The best shape of cluster for the extended Hubbard model on the cubic lattice of linked octahedra at n = 1

Spin-½ electrons move on an infinite three-dimensional lattice with sites A, B, C, D, E and F in each cell. Each cell's bonds, with the far end's cell offset in brackets, are of two types:
  α: A–B, A–C, A–E, A–F, B–C, B–D, B–F, C–D, C–E, D–E, D–F, E–F
  β: A–D(1,0,0), B–E(0,1,0), C–F(0,0,1)
Each site has five bonds.

  H = Σ_bonds [−t T_ij + V q_i q_j] + Σ_sites (U/2) q_i²,

with T_ij = Σ_σ (c†_iσ c_jσ + h.c.) and q_i = n_i − 1. Here t = 1, V = 0.5 and U = 4. There is n = 1 electron per site, and e is the ground-state energy per site.

Which of these clusters of five sites gives the highest lower bound on e? Sites are named by position, so B100 is site B of cell (1,0,0).
  (a) A000 A100 B100 D100 D200
  (b) A000 B000 A010 E010 D100
  (c) A000 B000 D000 E010 D100
  (d) A000 B000 D000 B100 D100
  (e) A000 B000 D000 A010 E010
  (f) A000 B000 C000 A001 F001
  (g) A000 B000 D000 E000 E010
  (h) A000 B000 C000 D000 D100
  (i) A000 B000 C000 D000 F001

Bounds are rounded outwards (lower ones down, upper ones up). Gaps come from the printed numbers.

Averaging a ground state over the lattice's symmetries keeps its energy and gives equivalent terms equal means. All sites are equivalent. So if a cluster operator h has the same total coefficient, for each type of term, as one cell of H − μ Σ q_i, then 6e = ⟨h⟩, which is at least the lowest level λ of h over all sectors of particle number and Sᶻ. Each bound has its own best μ, and a cluster's means refer to a mixture of the lowest states of h with the right density. A cell has twelve α bonds and three β bonds, so with the sites numbered as listed, equal weights are:
cluster | bonds | shape | weight of a bond (α, β) | of a site
(a) | α 23 34, β 14 25 | path | 6, 3/2 | 6/5
(b) | α 12 34, β 15 24 | path | 6, 3/2 | 6/5
(c) | α 12 23, β 15 24 | tree | 6, 3/2 | 6/5
(d) | α 12 23 45, β 15 | path | 4, 3 | 6/5
(e) | α 12 23 45, β 25 | tree | 4, 3 | 6/5
(f) | α 12 13 23 45, β 35 | triangle, two dangling sites | 3, 3 | 6/5
(g) | α 12 14 23 34, β 25 | 4-ring, one dangling site | 3, 3 | 6/5
(h) | α 12 13 23 24 34, β 15 | two triangles, one dangling site | 12/5, 3 | 6/5
(i) | α 12 13 23 24 34, β 35 | two triangles, one dangling site | 12/5, 3 | 6/5

Upper bounds come from trial states. Uncorrelated sites, filled at random so as to minimize just the on-site terms, have energy 0. A Hartree–Fock state in a doubled cell (local spins up to 0.28, hardly any net spin, densities that differ by up to 0.14 on equivalent sites) gives e ≤ −0.8620. Separate rods holding 13/15 of the bonds, in matrix-product states of bond dimension 50, give e ≤ −0.7836. A gap is the distance from a lower bound to −0.8620, relative to the energy 0.8620 gained over the uncorrelated sites.

Each bound is at its best μ. N lists the particle numbers in one optimal mixture, with uncertified probabilities.
cluster | equal weights | optimized weights | gap | N | seconds
(a) | −2.8937 | −2.7207 | 216% | 4 (0.14), 5 (0.72), 6 (0.14) | 0.2
(b) | −3.7776 | −3.5886 | 316% | 4 (0.22), 5 (0.56), 6 (0.22) | 0.2
(c) | −2.8282 | −2.3441 | 172% | 2 (0.025), 4 (0.212), 5 (0.527), 6 (0.211), 8 (0.025) | 0.4
(d) | −2.9116 | −2.7281 | 216% | 4 (0.08), 5 (0.84), 6 (0.08) | 0.2
(e) | −2.8448 | −2.3437 | 172% | 2 (0.038), 4 (0.072), 5 (0.775), 6 (0.079), 8 (0.036) | 0.2
(f) | −2.2700 | −1.9251 | 123% | 4 (0.12), 5 (0.76), 6 (0.12) | 0.2
(g) | −2.2004 | −2.0292 | 135% | 4 (0.023), 5 (0.954), 6 (0.023) | 0.2
(h) | −1.9016 | −1.7612 | 104% | 4 (0.125), 5 (0.751), 6 (0.124) | 0.2
(i) | −1.9146 | −1.6324 | 89% | 4 (0.12), 5 (0.76), 6 (0.12) | 0.2

Cluster (i) is best after optimization, while with equal weights (h) is best. Here a cluster with more bonds always gives the better optimized bound. Reweighting helps (e) most, by 0.5011.

The weights of (b), at μ = 0.01, round to
  h = −11.17 T_12 − 0.83 T_34 − 1.41 T_15 − 1.59 T_24 + 5.11 q_1² + 5.15 q_2² + 0.62 q_3² + 1.11 q_4² + 0.01 q_5² + 4.7 q_1 q_2 + 1.3 q_3 q_4 + 0.72 q_1 q_5 + 0.78 q_2 q_4 − 0.03 q_1 − 0.03 q_2.
With 0, 1, 2, … electrons the lowest levels are about 19.56, −2.33, −17.04, −20.05, −21.530, −21.532, −21.531, −20.06, −17.05, −2.40, 19.44. The proved minimum gives e ≥ −21.5320/6 ≥ −3.5887. A separate certificate, not shown, has less rounded coefficients, and its own minimum over all particle numbers gives −3.5886.

The weights of (h), at μ = 0.96, round to
  h = −6.26(T_12 + T_13)/2 − 2.42 T_23 − 3.32(T_24 + T_34)/2 − 3 T_15 + 6.49 q_1² + 3.73(q_2² + q_3²)/2 + 0.65 q_4² + 1.13 q_5² + 6.21(q_1 q_2 + q_1 q_3)/2 + 0.23 q_2 q_3 − 0.44(q_2 q_4 + q_3 q_4)/2 + 1.5 q_1 q_5 − 0.97 q_1 − 3.82(q_2 + q_3)/2 − 0.91 q_4 − 0.06 q_5.
The levels are about 25.26, 7.18, −4.46, −7.95, −10.572, −10.570, −10.562, −9.83, −8.42, −1.57, 13.74. The proved minimum gives e ≥ −10.5716/6 ≥ −1.7620. A separate certificate with less rounded coefficients gives −1.7612.

For (i), at μ = 0.25, h is the sum over rows of the coefficient times the average of the operators.
operators | equal share | mean at equal shares (uncertified) | optimized coefficient, rounded
T_ij on α bonds, total −12:
  T_12, T_24 | 2/5 | 1.19 | −2.83
  T_13, T_34 | 2/5 | 0.56 | −5.8
  T_23 | 1/5 | 0.53 | −3.37
q_i², total 12:
  q_1², q_4² | 2/5 | 0.27 | 1.74
  q_2² | 1/5 | 0.40 | 1.57
  q_3² | 1/5 | 0.42 | 7.65
  q_5² | 1/5 | 0.41 | 1.04
q_i q_j on α bonds, total 6:
  q_1 q_2, q_2 q_4 | 2/5 | −0.15 | −0.53
  q_1 q_3, q_3 q_4 | 2/5 | −0.04 | 4.33
  q_2 q_3 | 1/5 | −0.04 | 2.2
q_i, total −1.5:
  q_1, q_4 | 2/5 | −0.06 | −0.33
  q_2 | 1/5 | −0.08 | −1.17
  q_3 | 1/5 | −0.03 | −0.88
  q_5 | 1/5 | 0.23 | 0.88
The terms that leave no choice add −3 T_35 + 1.5 q_3 q_5.
The levels are about 21.00, 1.85, −8.47, −9.24, −9.794, −9.794, −9.795, −8.42, −6.78, 0.86, 18.00. The proved minimum gives e ≥ −9.7951/6 ≥ −1.6326. A separate certificate with less rounded coefficients gives −1.6324. Equal weights let ⟨T_12⟩ exceed ⟨T_23⟩ by 0.66, and the optimum brings both to about 0.83.

The gap 0.7704 of (i) splits among the terms of H by the difference of their uncertified means:
term | coefficient per site | mean in the bound | in the best trial state | part of the gap
T_ij on α bonds | −2 | 0.8327 | 0.5020 | 0.661
T_ij on β bonds | −0.5 | 1.1844 | 0.9601 | 0.112
q_i² | 2 | 0.3713 | 0.3442 | −0.054
q_i q_j on α bonds | 1 | −0.0838 | −0.0387 | 0.045
q_i q_j on β bonds | 0.25 | −0.1336 | −0.1112 | 0.006

Two shapes can share H, each adding its own λ. Pairing (i) with (a), (b), (c), (d), (e), (f), (g) or (h) gains nothing at this precision.

Result: −1.6324 ≤ e ≤ −0.8620, a gap of 89%. The lower bound comes from the separate certificate for cluster (i).

With U and V tripled, the optimized bounds become (a) −1.7625, (b) −2.8146, (c) −1.4591, (d) −1.7835, (e) −1.4620, (f) −1.0519, (g) −1.1946, (h) −0.9220 and (i) −0.7768, so the lead is unchanged.